Sobolev-type inequalities for a quartic potential on the line

(a) A particle on the line has H = −d²/dx² + V with V = 2x⁴ + 9x² + |x|/2 (ħ²/2m = 1). E₀ is its lowest energy among odd states. Bound E₀ from below by integrals over the classically allowed region.
(b) As in (a), with V = 2x⁴ + 9x² + 9|x|.

Bounds are rounded outwards (lower ones down, upper ones up), and integrals are rounded up. Gaps and percentages come from the rounded numbers as printed.

(a) Writing ψ = xf(|x|) makes f a radial function in 3 dimensions, with ∇²f = f″ + 2f′/x and weight x². Below, x stands for |x|.

On the line, a well −v binds with energy at most κ², where κ^(2p − 1) = Cₚ∫vᵖ, C₁ = 1/2, C₂ = 3/16 and C₃ = 5/36 (Keller's sharp form of Sobolev's inequality). In the variable ln x, H ≥ μ says that the well x²(μ − V) binds with κ ≤ 1/2. V increases, so for μ = V(R) it is enough that Cₚ∫x^(2p − 1)(μ − V)ᵖ dx over (0, R) is at most (1/2)^(2p − 1).

With x = Rs, μ − V = a(1 − s⁴) + b(1 − s²) + k(1 − s), where a = 2R⁴, b = 9R² and k = R/2. Let Iₚ = ∫x^(2p − 1)(μ − V)ᵖ over (0, R).

I₁ = R²(a/3 + b/4 + k/6) = 2R⁶/3 + 9R⁴/4 + R³/12. At R = 0.75, with each term rounded up, that is at most 0.1187 + 0.712 + 0.0352 = 0.8659, within the allowed 1, so E₀ ≥ 2·0.75⁴ + 9·0.75² + (1/2)·0.75 = 777/128 > 6.070.

I₂ = R⁴(a²/12 + 7ab/60 + 13ak/180 + b²/24 + 11bk/210 + k²/60) = R¹²/3 + 21R¹⁰/10 + 13R⁹/180 + 27R⁸/8 + 33R⁷/140 + R⁶/240. At R = 0.75, with each term rounded up, that is at most 0.0106 + 0.1183 + 0.0055 + 0.3379 + 0.0315 + 0.0008 = 0.5046, within the allowed 2/3, so E₀ ≥ 2·0.75⁴ + 9·0.75² + (1/2)·0.75 = 777/128 > 6.070.

I₃ = R⁶(8a³/315 + 29a²b/560 + 12a²k/385 + ab²/28 + 2609abk/60060 + 41ak²/3080 + b³/120 + 71b²k/4620 + bk²/105 + k³/504) = 64R¹⁸/315 + 261R¹⁶/140 + 24R¹⁵/385 + 81R¹⁴/14 + 7827R¹³/20020 + 37463R¹²/6160 + 1917R¹¹/3080 + 3R¹⁰/140 + R⁹/4032. At R = 0.7, with each term rounded up, that is at most 0.0004 + 0.0062 + 0.0003 + 0.0393 + 0.0038 + 0.0842 + 0.0124 + 0.0007 + 0.0001 = 0.1474, within the allowed 9/40, so E₀ ≥ 2·0.7⁴ + 9·0.7² + (1/2)·0.7 = 26201/5000 > 5.240.

Upper bound. The mean energy of any trial state is at least E₀. The state f = e^(−a²x²/2) has ⟨xⁿ⁺²⟩/⟨xⁿ⟩ = (n + 3)/(2a²) and ⟨x⟩ = 2/(√π·a), and kinetic energy 3a²/2. So ⟨H⟩ = 3a²/2 + 15/(2a⁴) + 27/(2a²) + 1/(√π·a), which has a minimum near a = 1.87, and a = 9/5 gives E₀ ≤ 243/50 + 3125/4374 + 25/6 + 5/(9√π) < 10.055.

So 6.070 ≤ E₀ ≤ 10.055, a gap of 40% of the height above the bottom of the well. Numerically (uncertified) E₀ ≈ 10.0152. On the same scale the lower bounds 6.070, 6.070 and 5.240 miss it by 39%, 39% and 48%, and the upper by 0.40%.

(b) With x = Rs, μ − V = a(1 − s⁴) + b(1 − s²) + k(1 − s), where a = 2R⁴, b = 9R² and k = 9R.

I₁ = R²(a/3 + b/4 + k/6) = 2R⁶/3 + 9R⁴/4 + 3R³/2. At R = 0.67, with each term rounded up, that is at most 0.0604 + 0.4535 + 0.4512 = 0.9651, within the allowed 1, so E₀ ≥ 2·0.67⁴ + 9·0.67² + 9·0.67 > 10.473.

I₂ = R⁴(a²/12 + 7ab/60 + 13ak/180 + b²/24 + 11bk/210 + k²/60) = R¹²/3 + 21R¹⁰/10 + 13R⁹/10 + 27R⁸/8 + 297R⁷/70 + 27R⁶/20. At R = 0.68, with each term rounded up, that is at most 0.0033 + 0.0444 + 0.0405 + 0.1543 + 0.2853 + 0.1335 = 0.6613, within the allowed 2/3, so E₀ ≥ 2·0.68⁴ + 9·0.68² + 9·0.68 > 10.709.

I₃ = R⁶(8a³/315 + 29a²b/560 + 12a²k/385 + ab²/28 + 2609abk/60060 + 41ak²/3080 + b³/120 + 71b²k/4620 + bk²/105 + k³/504) = 64R¹⁸/315 + 261R¹⁶/140 + 432R¹⁵/385 + 81R¹⁴/14 + 70443R¹³/10010 + 25353R¹²/3080 + 17253R¹¹/1540 + 243R¹⁰/35 + 81R⁹/56. At R = 0.6, with each term rounded up, that is at most 0.0001 + 0.0006 + 0.0006 + 0.0046 + 0.0092 + 0.018 + 0.0407 + 0.042 + 0.0146 = 0.1304, within the allowed 9/40, so E₀ ≥ 2·0.6⁴ + 9·0.6² + 9·0.6 = 5562/625 > 8.899.

Upper bound. The state f = e^(−a²x²/2) has ⟨xⁿ⁺²⟩/⟨xⁿ⟩ = (n + 3)/(2a²) and ⟨x⟩ = 2/(√π·a), and kinetic energy 3a²/2. So ⟨H⟩ = 3a²/2 + 15/(2a⁴) + 27/(2a²) + 18/(√π·a), which has a minimum near a = 2.07, and a = 2 gives E₀ ≤ 6 + 15/32 + 27/8 + 9/√π = 315/32 + 9/√π < 14.922.

So 10.709 ≤ E₀ ≤ 14.922, a gap of 28% of the height above the bottom of the well. Numerically (uncertified) E₀ ≈ 14.8906. On the same scale the lower bounds 10.473, 10.709 and 8.899 miss it by 30%, 28% and 40%, and the upper by 0.21%.